A spin-1 Coulomb problem with Weyl spin–orbit coupling, in a Zeeman field

In effective atomic units, H = ½p² + 0.6S·p − 0.05S_z − 1/r, with spin-1 matrices S. Enclose E, the lowest level with J_z = L_z + S_z = 1, in the 3D continuum.

Bounds are rounded outwards (lower ones down, upper ones up), and each ε up to which W ≥ 0 is proved is rounded down. Gaps and percentages come from the printed numbers.

Without the attraction, H₀ has the lowest band ½p² − √((0.6p_x)² + (0.6p_y)² + (0.6p_z − 0.05)²). At its minimum the spin lies along the field, and the energy is E₀ = −0.6²/2 − 0.05 = −0.23.

Absorbing the coupling into a matrix gauge field costs at most (0.36 + 0.36)/2, so the diamagnetic inequality gives E ≥ −0.5 − 0.36 − 0.05 = −0.91. Giving 0.31p² to the attraction puts its lowest level in this sector, n = 1, at −0.5/0.62. Then the band of H₀ − 0.31p² starts at −0.6²/0.76 − 0.05 = −199/380. Together, E ≥ −1.3302. From above, the trial function e^(−λr) with nℓ, m, spin = 1s, 0, +1 has ⟨H⟩ = 0.5λ² − λ − 0.05, and λ = 1 gives E ≤ −0.55.

To prove E ≥ ε, show that H − ε has no negative eigenvalue. For a share t of the kinetic energy, write H − ε = [t(p² + λ²)/2 − 1/r] + W. The bracket is diagonal in the Sturmians, which are Coulomb functions with the common exponent λ and ⟨1/r⟩ = 1, here times i^ℓ. Its entries are tλn − 1, with n = radial nodes + ℓ + 1, so only the first few are negative. If W ≥ 0, then W ≥ WP(PWP)⁻¹PW for any projector P (Aronszajn), and with P on a few Sturmians that leaves a finite matrix. For one function φ, with w = ⟨s, Wφ⟩ on each Sturmian s, the determinant changes sign, so that one negative eigenvalue is lifted, if ⟨φ, Wφ⟩ + Σw²/(tλn − 1) < 0. Sturmians left out of a table have w = 0.

Take t = 0.57, λ = 1.3 and ε = −0.951. Then the band of H₀ − 0.285p² starts at −0.6²/0.86 − 0.05 = −403/860. That is at least ε + tλ²/2 = −0.46935, so W ≥ 0. For the single Sturmian φ with nℓ, m, spin = 1s, 0, +1,
  Wφ = [0.559/r + 0.106 + 0.6S·p − 0.05S_z]φ.
The table has each operator's element between s and φ at λ = 1. By scaling, w is their sum with the weights 0.106/1.3 ≈ 0.081538, 0.6 and −0.05/1.3 ≈ −0.038462, plus 0.559 for s = φ.
s (nℓ, m, spin) | overlap | S·p | S_z | w | tλn − 1 | w²/(tλn − 1)
1s, 0, +1 | 1 | 0 | 1 | 0.6021 | −0.259 | −1.400
2s, 0, +1 | −√2/2 | 0 | −√2/2 | −0.03046 | 0.482 | 0.0019
2p, 1, 0 | 0 | −√2/2 | 0 | −0.4243 | 0.482 | 0.3735
2p, 0, +1 | 0 | √2/2 | 0 | 0.4243 | 0.482 | 0.3735
The last column and ⟨φ, Wφ⟩ = 0.6021 add up to −0.049 < 0. That lifts the bracket's only negative entry, so E ≥ −0.951.

A mixture φ = Σ c·s does better, at t = 0.52, λ = 1.3 and ε = −0.877. Then the band of H₀ − 0.26p² starts at −0.6²/0.96 − 0.05 = −0.425. That covers ε + tλ²/2 = −0.4376. With ⟨X⟩ for ⟨s, Xφ⟩ at λ = 1.3,
  w = ⟨s, Wφ⟩ = 0.624·n·c + 0.032⟨1⟩ + 0.6⟨S·p⟩ − 0.05⟨S_z⟩.
s (nℓ, m, spin) | c | ⟨1⟩ | ⟨S·p⟩ | ⟨S_z⟩ | w | tλn − 1 | w²/(tλn − 1)
1s, 0, +1 | 5 | 3.8462 | −1.4142 | 3.8462 | 2.2022 | −0.324 | −14.968
2s, 0, +1 | 0 | −2.7196 | 0 | −2.7196 | 0.048953 | 0.352 | 0.00681
2p, 1, 0 | 1 | 1.53846 | −3.53553 | 0 | −0.82409 | 0.352 | 1.9293
2p, 0, +1 | −1 | −1.53846 | 3.53553 | −1.53846 | 0.90101 | 0.352 | 2.3063
3s, 0, +1 | 0 | 0 | 0.81650 | 0 | 0.48990 | 1.028 | 0.23346
3p, 1, 0 | 0 | −0.76923 | 0 | 0 | −0.024615 | 1.028 | 5.89e-4
3p, 0, +1 | 0 | 0.76923 | 0 | 0.76923 | −0.013846 | 1.028 | 1.86e-4
3d, 2, −1 | 0 | 0 | −1.4142 | 0 | −0.84852 | 1.028 | 0.70038
3d, 1, 0 | 0 | 0 | 1.0000 | 0 | 0.60000 | 1.028 | 0.35019
3d, 0, +1 | 0 | 0 | −0.57735 | 0 | −0.34641 | 1.028 | 0.11673
Here Σ cw = 9.286 and the last column sums to −9.324. Their total is negative, so E ≥ −0.877.

Now P takes all Sturmians with n ≤ N. The upper bound is Rayleigh–Ritz's in the same shells, with its own λ, and both are checked in interval arithmetic.
N | functions | λ | t | lower | upper | gap/binding | seconds, given λ
1 | 1 | 1.3 | 0.57 | −0.951 | −0.55 | 0.64 | 0.009
2 | 4 | 1.3 | 0.525 | −0.873 | −0.815 | 0.092 | 0.01
3 | 10 | 1.3 | 0.516 | −0.85954 | −0.8564 | 0.0050 | 0.01
5 | 31 | 1.3 | 0.516 | −0.8585886 | −0.858566 | 3.6e-5 | 0.02
7 | 64 | 1.3 | 0.51 | −0.85858215 | −0.85858200 | 2.4e-7 | 0.01
The binding energy obeys 0.62858200 ≤ E₀ − E ≤ 0.62858215, and relative gaps use its lower end. The earlier lower bounds fall short of the best upper one by 8.2% (diamagnetic inequality), 75% (shared kinetic energy), 15% (one-function projection) and 2.9% (mixture).

Perturbation theory from −1/2 adds −0.05 at first order, and −0.36 (ℓ = 1) at second order. Its total, −0.9100, is below the best lower bound by 8.2% of the binding energy.

Keeping only the lowest angular momenta, at N = 5 and the same λ, with t searched afresh:
max ℓ | its weight in ψ at N = 7 (uncertified) | lower | upper
0 | 0.69029 | −0.943 | −0.54
1 | 0.28032 | −0.872 | −0.823
2 | 0.02935 | −0.858599 | −0.858530
3 | 3.5e-5 | −0.8585886 | −0.858566

At N = 5 and λ = 1.3, a small t leaves more Sturmians with tλn < 1, and a large t makes W ≥ 0 fail sooner:
t | 1/(tλ) | W ≥ 0 is proved up to ε = | lower
0.05 | 15.4 | −0.2818 | none found
0.1 | 7.69 | −0.3345 | none found
0.3 | 2.56 | −0.5607 | −0.858626
0.516 | 1.49 | −0.8580 | −0.8585886
0.75 | 1.03 | −1.4038 | −1.404

The best Ritz function's moments (uncertified), with the first trial's in brackets, are ⟨1/r⟩ ≈ 1.06 (1.00), ⟨r⟩ ≈ 1.38 (1.50), ⟨S·p⟩ ≈ −0.949 (0) and ⟨S_z⟩ ≈ 0.833 (1.00).

Other levels, bounded the same way:
sector | level | lower | upper | level − E ≥ | ≤
J_z = 0 | 1 | −0.81881 | −0.81876 | 0.03977 | 0.03983
J_z = 2 | 1 | −0.47519 | −0.47518 | 0.38339 | 0.38341
J_z = −1 | 1 | −0.77830 | −0.77825 | 0.08028 | 0.08034

The sector's lowest level of H + gS_z is concave in g, and its slope is the mean ⟨S_z⟩. So the chords between lower bounds at ±g and E ≤ −0.85858200 enclose that mean.
g | lower at g | lower at −g | mean ≥ | ≤
0.01 | −0.85028108 | −0.86693250 | 0.8300 | 0.8351
0.002 | −0.85691791 | −0.86024835 | 0.8320 | 0.8332
0.0002 | −0.85841563 | −0.85874868 | 0.8318 | 0.8334